Ground state of 20 particles with the Yukawa repulsion exp(−2r)/r on a cone

20 identical classical particles lie on the cone z = 4ρ, ρ ≤ 1 (ρ is the distance from the z axis). Each of the 190 pairs adds v = exp(−2r)/r, with r the straight-line distance. Enclose the lowest energy E₀ over all configurations.

Bounds, including the cost of any other n, are rounded outwards (lower ones down, upper ones up). Gaps come from the printed bounds.

The tangent in r² at r = 3.08 gives v ≥ 0.0031409 − 0.00025881r² (rounded outwards). All points lie in a ball of squared radius 289/64, so Σ_pairs r² ≤ 1806.25, and E₀ ≥ 0.12. A regular 20-gon at ρ = 1 has the distances 0.313, 0.618, 0.908, 1.176, 1.414, 1.618, 1.782, 1.902, 1.975, 2. Unrounded, they give v = 1.71, 0.470, 0.179, 0.0810, 0.0418, 0.0243, 0.0159, 0.0117, 0.00974, 0.00916, so E₀ ≤ 51.0.

The best of 600 numerical descents (point group Cs), with its particles grouped by place on the meridian, and with distances and energies from the unrounded positions:
particles | ρ | z | azimuths φ (°) | nearest r | Σv within
1 | 0 | 0 | – | 0.681 | 0
1 | 0.165 | 0.661 | 316 | 0.681 | 0
1 | 0.31 | 1.24 | 136 | 0.749 | 0
1 | 0.39 | 1.559 | 316 | 0.769 | 0
3 | 0.54 to 0.55 | 2.16 to 2.21 | 31 136 241 | 0.869 | 0.515
5 | 0.73 to 0.78 | 2.92 to 3.14 | 25 98 173 246 316 | 0.89 to 0.92 | 1.069
8 | 1 | 4 | 0 46 91 136 181 225 271 316 | 0.75 to 0.76 | 2.742
Pairs between rows add 5.697. The total, verified and rounded up, gives E₀ ≤ 10.023.

Let K(x, x′) = Σ_m K_m(s, s′) cos m(φ − φ′), s being the place on the meridian. If each K_m is a positive semidefinite form in a few functions of s, then Σ_ij K, with i = j included, is a sum of squares. Subtracting it and sharing the one-body terms among the pairs gives E₀ ≥ 190 min [v − 2K(x, x′) + W(x) + W(x′)] with W = −K(x, x)/19. With functions adapted to the trial configuration above, a semidefinite program picks K at sampled positions, and the minimum is then bounded rigorously on small cells that cover all positions. Its dual, the relaxed optimum, is a pair distribution that no configuration need have. The table gives its (uncertified) particle count and mean z in zones cut midway between the rows above. Gaps are relative to 20a|v′(a)| = 14.4, with a = 0.762 the median nearest distance.
functions for m = 0, 1, … | relaxed optimum | lower bound | gap | seconds
6 2 1 | 1.83 at 0.04, 0.03 at 0.72, 1.86 at 1.17, 0.65 at 1.58, 1.68 at 2.24, 3.56 at 2.78, 10.39 at 4 | 5.34 | 33% | 4.4
7 4 3 1 | 1.37 at 0.02, 1.2 at 0.88, 0.48 at 1.22, 1.18 at 1.68, 1.53 at 2.13, 4.66 at 2.84, 9.58 at 3.98 | 8.14 | 13% | 5.7
10 7 5 4 2 1 | 1.12 at ≈0, 1.23 at 0.77, 0.65 at 1.33, 1.49 at 1.66, 2.59 at 2.27, 4.78 at 3.05, 8.14 at 4 | 9.721 | 2.1% | 6.0
13 11 9 7 5 4 2 1 1 | 1 at ≈0, 1.02 at 0.67, 0.97 at 1.26, 1.19 at 1.58, 3.11 at 2.24, 4.95 at 3.09, 7.76 at 4 | 9.936 | 0.60% | 22
13 12 12 11 10 8 6 5 3 2 1 1 | 1 at ≈0, 1.01 at 0.66, 0.99 at 1.25, 1.16 at 1.59, 3.12 at 2.24, 4.89 at 3.08, 7.83 at 4 | 9.952 | 0.49% | 41

A harmonic costs nothing on a thin ring where its own sum vanishes. On the trial's largest row, the unrounded angles give Σ_ij cos m(φ − φ′) = 5×10⁻⁷, 0.003, 0.01, 3×10⁻⁶, 0.02, 0.03, 0.0001, 63.81, 9×10⁻⁷, 0.09, 0.09 for m = 1 to 11. Of the best kernel's gap of 0.071 (with shares from unrounded values), 18% is the trial's Σ_ij K, led by m = 1 (6%) and m = 0 (3%). Passing from sampled positions to whole cells loses 65%, and the rest is pairs above the minimum.

The number n of particles with z < 3.625 is 12 in the trial and 12.17 in the best kernel's relaxed optimum. Once n is fixed, pairs with two, one or no particles there can have separate minima. For n = 12 a new kernel gives 66 × 0.048613 + 96 × 0.053543 + 28 × 0.058289 ≥ 9.980. One more kernel is made for n = 0 to 11 together and one for n = 13 to 20 together (78 s in all), and each n takes the best bound from any kernel, the earlier ones included:
n | E, at least
0 to 9 | 11.050
10 | 10.629
11 | 10.230
12 | 9.980
13 | 10.062
14 | 10.271
15 to 20 | 10.479
Every ground state thus has n = 12, and any other n costs at least 0.039 more. In all, 9.980 ≤ E₀ ≤ 10.023, a gap of 0.30% against the tangent's 69%.